Proving the ground-state spin of an octahedral d⁶ complex as the hopping varies

The cluster has seven orbitals and 10 electrons, with model parameters in eV:
- ion A: orbitals xz, yz, xy, z² and x²−y² at ε = −14.4, with z² and x²−y² raised by 1; U = 4, J = 0.6
- ligand L: orbitals z² and x²−y² at ε = 0; no interaction
Each atom has Σ εᵢnᵢ + U Σ nᵢ↑nᵢ↓, plus Kanamori's (U − 5J/2)nᵢnⱼ − 2J Sᵢ·Sⱼ + J(c†ᵢ↑c†ᵢ↓cⱼ↓cⱼ↑ + h.c.) for each pair of its orbitals. The hopping −t Σσ (c†ᵢσ cⱼσ + h.c.) has t = 1.36 for A(z²)–L(z²) and A(x²−y²)–L(x²−y²). Ligand orbitals are named after the d orbitals whose symmetry they share.

Let H(λ) be this Hamiltonian with every hopping multiplied by λ. E(S) is the finite model's lowest energy with 10 electrons and total spin S. Which spin is lowest at each point of 1 ≤ λ ≤ 2?

Lower bounds are rounded down, intervals where the spin is proved are rounded inwards, and those that contain a crossing outwards. Percentages come from the printed intervals.

Values on a grid prove nothing in between, but each E is a minimum of functions linear in λ, and so is concave. It therefore lies above the chord through any two lower bounds, between their points, and below the straight line ⟨H(λ)⟩ of any one trial state, whose slope is that state's hopping energy per unit λ. The lower bounds below come from verified Cholesky factorizations (the numbers of multiplets are 196 for S = 0 and 35 for S = 2; 0.1 s in all), and the lines from the lowest state at each point, rounded upwards.

λ | E(0) ≥ | line above E(0) | E(2) ≥ | line above E(2) | other spins ≥
1 | −47.3301 | −43.6959 − 3.6341λ | −48.0242 | −46.5344 − 1.4896λ | −47.2038
1.3 | −48.4734 | −43.3141 − 3.9686λ | −48.5112 | −46.2432 − 1.7445λ | −48.0576
1.317 | −48.5410 | −43.2934 − 3.9844λ | −48.5410 | −46.2271 − 1.7568λ | −48.1083
2 | −51.4379 | −42.5348 − 4.4515λ | −49.8769 | −45.6433 − 2.1167λ | −50.2878

The lines above E(2) from λ = 1 and 1.3 meet at λ ≈ 1.1424, at a height of −48.2361. The nearest rival chord, under E(0), is at −47.8728 there and clears both ends too, so S = 2 on that whole interval. Between λ = 1 and 1.3, the chord under E(0) minus the line −46.5344 − 1.4896λ above E(2) goes from 0.6939 to −0.00252, which gives S = 2 from 1 up to 1.298. The points were chosen one at a time, each near the middle of a long stretch that was still open. Using every interval's chords and the lines from its two ends, they decide this much:

point added | proved | share of the range left open
1 and 2 | S = 2 on (1, 1.26); S = 0 on (1.39, 2) | 13%
1.3 | S = 2 on (1, 1.315); S = 0 on (1.319, 2) | 0.40%
1.317 | S = 2 on (1, 1.31691); S = 0 on (1.31708, 2) | 0.017%

The quintet and the singlet cross somewhere in 1.31691 ≤ λ ≤ 1.31708. At λ = 1.317 their lines' slopes are −1.7568 and −3.9844, so raising λ favours the singlet.